Lattice gas on the fcc lattice of corners and face centres, with V₁, V₁′, V₂, V₂′, ε_A and ε_B

The infinite fcc lattice of corners and face centres consists of the integer points (x, y, z) with no odd coordinate (type A) or two (type B), with metric R² = x² + y² + z². Each site has an occupation n = 0 or 1, and H = Σ V nᵢnⱼ, counting each pair once, with couplings labelled by symmetry class. A particle also costs ε_A on type A and ε_B on type B.

class | R² | example | pairs per site
1 | 2 | (0,0,0) to (1,1,0), A–B | 3
1′ | 2 | (1,1,0) to (1,0,1), B–B | 3
2 | 4 | (−1,1,0) to (1,1,0), B–B, ends share 2 class-1 neighbours | 3/2
2′ | 4 | (0,0,0) to (2,0,0), A–A | 3/4

Bound the least energy per site E₀ at each density θ from 0 to 1, for (V₁, V₁′, V₂, V₂′, ε_A, ε_B) = (5, 3, 2, 1, 2, 0), (4, 2, 1, 1, 0, 3) and (3, 1, 2, 1, 0, 0).

With spatial averages θ = ⟨n⟩ and P = ⟨nᵢnⱼ⟩, the energy per site is E = 3V₁P₁ + 3V₁′P₁′ + (3/2)V₂P₂ + (3/4)V₂′P₂′ + (1/4)ε_A θ_A + (3/4)ε_B θ_B. An inequality that holds in every state of a small cluster can be averaged over all the cluster's symmetry images. That makes it a linear constraint on these moments in any configuration, periodic or not. Below, a, b, c, … are the values on a cluster's sites, in order, and brackets give the classes of their pairs. Coexisting domains of two structures attain the chord between their points (θ, E). Kanamori's method proves a chord to be E₀ by writing E minus the chord as a sum of nonnegative terms. Overall θ = (θ_A + 3θ_B)/4.

For (5, 3, 2, 1, 2, 0), E = (1/2)θ_A + 15P₁ + 9P₁′ + 3P₂ + (3/4)P₂′. A search of periodic cells suggests these structures, with moments (θ_A, θ_B, P₁, P₁′, P₂, P₂′):
I: the empty lattice; (0, 0, 0, 0, 0, 0); θ = 0, E = 0
II: particles only at (3,3,0), (0,1,1), (2,1,1), (3,3,2), (1,0,3), (1,2,3), with periods (4,0,0), (0,4,0), (0,0,4) (32-site cell, space group Pm-3n); (0, 1/4, 0, 0, 0, 0); θ = 3/16, E = 0
III: particles only where 2x + z ≡ 1 mod 4 (8-site cell, space group P4₂/mmc); (0, 1/3, 0, 0, 1/6, 0); θ = 1/4, E = 1/2
IV: particles only at (1,0,−1), (1,1,0), (0,1,1), (0,3,1), (1,3,2), (1,0,3), with periods (2,2,0), (2,−2,0), (2,0,4) (16-site cell, space group Fmmm); (0, 1/2, 0, 1/6, 1/6, 0); θ = 3/8, E = 2
V: particles only at (1,1,0), (0,1,1), (1,1,2), (1,0,3), with periods (2,0,0), (0,2,0), (0,0,4) (8-site cell, space group P4₂/mmc); (0, 2/3, 0, 1/3, 1/2, 0); θ = 1/2, E = 9/2
VI: vacancies only at (0,0,0), (2,0,0), (0,2,0), (2,2,0), (3,3,0), (0,1,1), (2,1,1), (0,0,2), (2,0,2), (0,2,2), (2,2,2), (3,3,2), (1,0,3), (1,2,3), with periods (4,0,0), (0,4,0), (0,0,4) (32-site cell, space group Pm-3n); (0, 3/4, 0, 1/2, 1/2, 0); θ = 9/16, E = 6
VII: vacancies on type A and particles on type B; (0, 1, 0, 1, 1, 0); θ = 3/4, E = 12
VIII: vacancies only at (0,0,0), with periods (2,2,0), (2,0,2), (0,2,2) (8-site cell, space group Fm-3m); (1/2, 1, 1/2, 1, 1, 0); θ = 7/8, E = 79/4
IX: the full lattice; (1, 1, 1, 1, 1, 1); θ = 1, E = 113/4

Chord I–II is exact, as E = (1/2)θ_A + 15P₁ + 9P₁′ + 3P₂ + (3/4)P₂′ ≥ 0.
On the 5-site cluster a (1,0,−1), b (1,−1,0), c (0,0,0), d (1,1,0), e (1,0,1) [types BBABB; ac, bc, cd, ce in class 1; ab, ad, be, de in 1′; ae, bd in 2], the integer N = a+b+c+d+e has ⟨N⟩ = θ_A + 4θ_B and ⟨N²⟩ = θ_A + 4θ_B + 8P₁ + 8P₁′ + 4P₂, so (N−1)(N−2) ≥ 0 gives L₁ = 1 − θ_A − 4θ_B + 4P₁ + 4P₁′ + 2P₂ ≥ 0.
Chord II–III is exact, as E − (8θ − 3/2) = (3/2)L₁ + 9P₁ + 3P₁′ + (3/4)P₂′ ≥ 0.
On the regular tetrahedron a (0,0,0), b (1,1,0), c (1,0,1), d (0,1,1) [types ABBB; ab, ac, ad in 1; bc, bd, cd in 1′], N = a+b+c+d has ⟨N⟩ = θ_A + 3θ_B and ⟨N²⟩ = θ_A + 3θ_B + 6P₁ + 6P₁′, so (N−1)(N−2) ≥ 0 gives L₂ = 1 − θ_A − 3θ_B + 3P₁ + 3P₁′ ≥ 0.
Chord III–IV is exact, as E − (12θ − 5/2) = (3/2)L₁ + L₂ + 6P₁ + (3/4)P₂′ ≥ 0.
On the sites of L₁, N = a+b+2c+d+e has ⟨N⟩ = 2θ_A + 4θ_B and ⟨N²⟩ = 4θ_A + 4θ_B + 16P₁ + 8P₁′ + 4P₂, so (N−2)(N−3) ≥ 0 gives L₃ = 3 − 3θ_A − 8θ_B + 8P₁ + 4P₁′ + 2P₂ ≥ 0.
Chord IV–V is exact, as E − (20θ − 11/2) = L₂ + (3/2)L₃ + θ_A + (3/4)P₂′ ≥ 0.
On (1,1,0), (1,0,1) [types BB; in class 1′], L₄ = ⟨(1−a)(1−b)⟩ = 1 − 2θ_B + P₁′ ≥ 0.
On (0,0,0), (1,1,0), (1,0,1) [types ABB; ab, ac in 1; bc in 1′], (a+b+c−1)(a+b+c−2) ≥ 0 gives L₅ = 1 − θ_A − 2θ_B + 2P₁ + P₁′ ≥ 0.
Chord V–VI is exact, as E − (24θ − 15/2) = (3/2)L₃ + 2L₄ + L₅ + P₁ + (3/4)P₂′ ≥ 0.
On (−1,1,0), (1,1,0) [types BB; in class 2], L₆ = ⟨(1−a)(1−b)⟩ = 1 − 2θ_B + P₂ ≥ 0.
Chord VI–VII is exact, as E − (32θ − 12) = (3/2)L₄ + (15/2)L₅ + 3L₆ + (3/4)P₂′ ≥ 0.
On (0,0,0), (1,1,0) [types AB; in class 1], L₇ = ⟨(1−a)(1−b)⟩ = 1 − θ_A − θ_B + P₁ ≥ 0.
Chord VII–VIII is exact, as E − (62θ − 69/2) = 9L₄ + 3L₆ + 15L₇ + (15/2)(1 − θ_B) + (3/4)P₂′ ≥ 0.
On (0,0,0), (2,0,0) [types AA; in class 2′], L₈ = ⟨(1−a)(1−b)⟩ = 1 − 2θ_A + P₂′ ≥ 0.
Chord VIII–IX is exact, as E − (68θ − 159/4) = 9L₄ + 3L₆ + 15L₇ + (3/4)L₈ + 12(1 − θ_B) ≥ 0.

So at chemical potential μ the ground state has θ = 3/16 for 0 < μ < 8, θ = 1/4 for 8 < μ < 12, θ = 3/8 for 12 < μ < 20, θ = 1/2 for 20 < μ < 24, θ = 9/16 for 24 < μ < 32, θ = 3/4 for 32 < μ < 62 and θ = 7/8 for 62 < μ < 68. A linear program at fixed θ also bounds E₀, starting from the range that the one-site moments leave each term alone (Fréchet's inequalities). The table gives its bound at the θ of II, III, IV, V, VI, VII and VIII as larger clusters are admitted, and the worst gap there, relative to the 255/64 by which VII beats a random arrangement with the same θ, which has E = 1023/64.

θ | 3/16 | 1/4 | 3/8 | 1/2 | 9/16 | 3/4 | 7/8 | gap
each term alone (Fréchet) | 0 | 0 | 0 | 1/4 | 51/16 | 12 | 79/4 | 107%
plus L on ≤ 3 sites | 0 | 0 | 0 | 4 | 6 | 12 | 79/4 | 50%
plus L on ≤ 4 sites | 0 | 0 | 3/2 | 4 | 6 | 12 | 79/4 | 13%
plus L on ≤ 5 sites | 0 | 1/2 | 2 | 9/2 | 6 | 12 | 79/4 | 0

For (4, 2, 1, 1, 0, 3), E = (9/4)θ_B + 12P₁ + 6P₁′ + (3/2)P₂ + (3/4)P₂′. The candidates are:
I: θ = 0, E = 0
X: particles only at (0,0,0), with periods (2,2,0), (2,0,2), (0,2,2) (8-site cell, space group Fm-3m); (1/2, 0, 0, 0, 0, 0); θ = 1/8, E = 0
XI: particles on type A and vacancies on type B; (1, 0, 0, 0, 0, 1); θ = 1/4, E = 3/4
IV: θ = 3/8, E = 19/8
V: θ = 1/2, E = 17/4
VI: θ = 9/16, E = 87/16
VII: θ = 3/4, E = 39/4
VIII: θ = 7/8, E = 63/4
IX: θ = 1, E = 45/2

Chord I–X is exact, as E = (9/4)θ_B + 12P₁ + 6P₁′ + (3/2)P₂ + (3/4)P₂′ ≥ 0.
On a (1,−1,0), b (0,0,0), c (2,0,0), d (1,1,0), e (1,0,1) [types BAABB; ab, ac, bd, be, cd, ce in 1; ae, de in 1′; ad in 2; bc in 2′], N = a+b+c+d+e has ⟨N⟩ = 2θ_A + 3θ_B and ⟨N²⟩ = 2θ_A + 3θ_B + 12P₁ + 4P₁′ + 2P₂ + 2P₂′, so (N−1)(N−2) ≥ 0 gives L₉ = 1 − 2θ_A − 3θ_B + 6P₁ + 2P₁′ + P₂ + P₂′ ≥ 0.
Chord X–XI is exact, as E − (6θ − 3/4) = (3/4)L₉ + (15/2)P₁ + (9/2)P₁′ + (3/4)P₂ ≥ 0.
Chord XI–IV is exact, as E − (13θ − 5/2) = (3/16)L₁ + L₂ + (3/16)L₃ + (3/4)L₉ + (9/4)P₁ ≥ 0.
On the regular octahedron a (1,0,−1), b (1,−1,0), c (0,0,0), d (2,0,0), e (1,1,0), f (1,0,1) [types BBAABB; ac, ad, bc, bd, ce, cf, de, df in 1; ab, ae, bf, ef in 1′; af, be in 2; cd in 2′], N = a+b+c+d+e+f has ⟨N⟩ = 2θ_A + 4θ_B and ⟨N²⟩ = 2θ_A + 4θ_B + 16P₁ + 8P₁′ + 4P₂ + 2P₂′, so (N−2)(N−3) ≥ 0 gives L₁₀ = 3 − 4θ_A − 8θ_B + 8P₁ + 4P₁′ + 2P₂ + P₂′ ≥ 0.
Chord IV–V is exact, as E − (15θ − 13/4) = L₂ + (1/4)L₃ + (1/2)L₁₀ + 3P₁ + (1/4)P₂′ ≥ 0.
Chord V–VI is exact, as E − (19θ − 21/4) = (3/4)L₃ + (1/2)L₄ + (5/2)L₅ + P₁ + (3/4)P₂′ ≥ 0.
Chord VI–VII is exact, as E − (23θ − 15/2) = (1/4)L₄ + (23/4)L₅ + (3/2)L₆ + (1/2)P₁ + (3/4)P₂′ ≥ 0.
Chord VII–VIII is exact, as E − (48θ − 105/4) = 6L₄ + (3/2)L₆ + 12L₇ + (27/4)(1 − θ_B) + (3/4)P₂′ ≥ 0.
Chord VIII–IX is exact, as E − (54θ − 63/2) = 6L₄ + (3/2)L₆ + 12L₇ + (3/4)L₈ + (45/4)(1 − θ_B) ≥ 0.
So θ = 1/8 for 0 < μ < 6, θ = 1/4 for 6 < μ < 13, θ = 3/8 for 13 < μ < 15, θ = 1/2 for 15 < μ < 19, θ = 9/16 for 19 < μ < 23, θ = 3/4 for 23 < μ < 48 and θ = 7/8 for 48 < μ < 54.

For (3, 1, 2, 1, 0, 0), E = 9P₁ + 3P₁′ + 3P₂ + (3/4)P₂′. The candidates are:
I: θ = 0, E = 0
II: θ = 3/16, E = 0
XII: particles only at (1,1,0), (0,1,1), (1,0,3), with periods (2,2,0), (2,0,2), (0,2,2) (8-site cell, space group R-3m); (0, 1/2, 0, 1/4, 0, 0); θ = 3/8, E = 3/4
VI: θ = 9/16, E = 3
VII: θ = 3/4, E = 6
VIII: θ = 7/8, E = 21/2
IX: θ = 1, E = 63/4

Chord I–II is exact, as E = 9P₁ + 3P₁′ + 3P₂ + (3/4)P₂′ ≥ 0.
On the sites of L₁₀, N = a+b+c+d+e+f has ⟨N⟩ = 2θ_A + 4θ_B and ⟨N²⟩ = 2θ_A + 4θ_B + 16P₁ + 8P₁′ + 4P₂ + 2P₂′, so (N−1)(N−2) ≥ 0 gives L₁₁ = 1 − 2θ_A − 4θ_B + 8P₁ + 4P₁′ + 2P₂ + P₂′ ≥ 0.
Chord II–XII is exact, as E − (4θ − 3/4) = (1/2)L₁ + (1/4)L₁₁ + 5P₁ + (3/2)P₂ + (1/2)P₂′ ≥ 0.
Chord XII–VI is exact, as E − (12θ − 15/4) = (3/2)L₆ + (3/4)L₁₀ + 3P₁ ≥ 0.
On (0,0,0), (−1,1,0), (1,1,0) [types ABB; ab, ac in 1; bc in 2], (a+b+c−1)(a+b+c−2) ≥ 0 gives L₁₂ = 1 − θ_A − 2θ_B + 2P₁ + P₂ ≥ 0.
Chord VI–VII is exact, as E − (16θ − 6) = 3L₅ + 2L₆ + L₁₂ + P₁ + (3/4)P₂′ ≥ 0.
Chord VII–VIII is exact, as E − (36θ − 21) = 3L₄ + 3L₆ + 9L₇ + 6(1 − θ_B) + (3/4)P₂′ ≥ 0.
Chord VIII–IX is exact, as E − (42θ − 105/4) = 3L₄ + 3L₆ + 9L₇ + (3/4)L₈ + (21/2)(1 − θ_B) ≥ 0.
So θ = 3/16 for 0 < μ < 4, θ = 3/8 for 4 < μ < 12, θ = 9/16 for 12 < μ < 16, θ = 3/4 for 16 < μ < 36 and θ = 7/8 for 36 < μ < 42.

The searches whose results were kept took 0.9 s.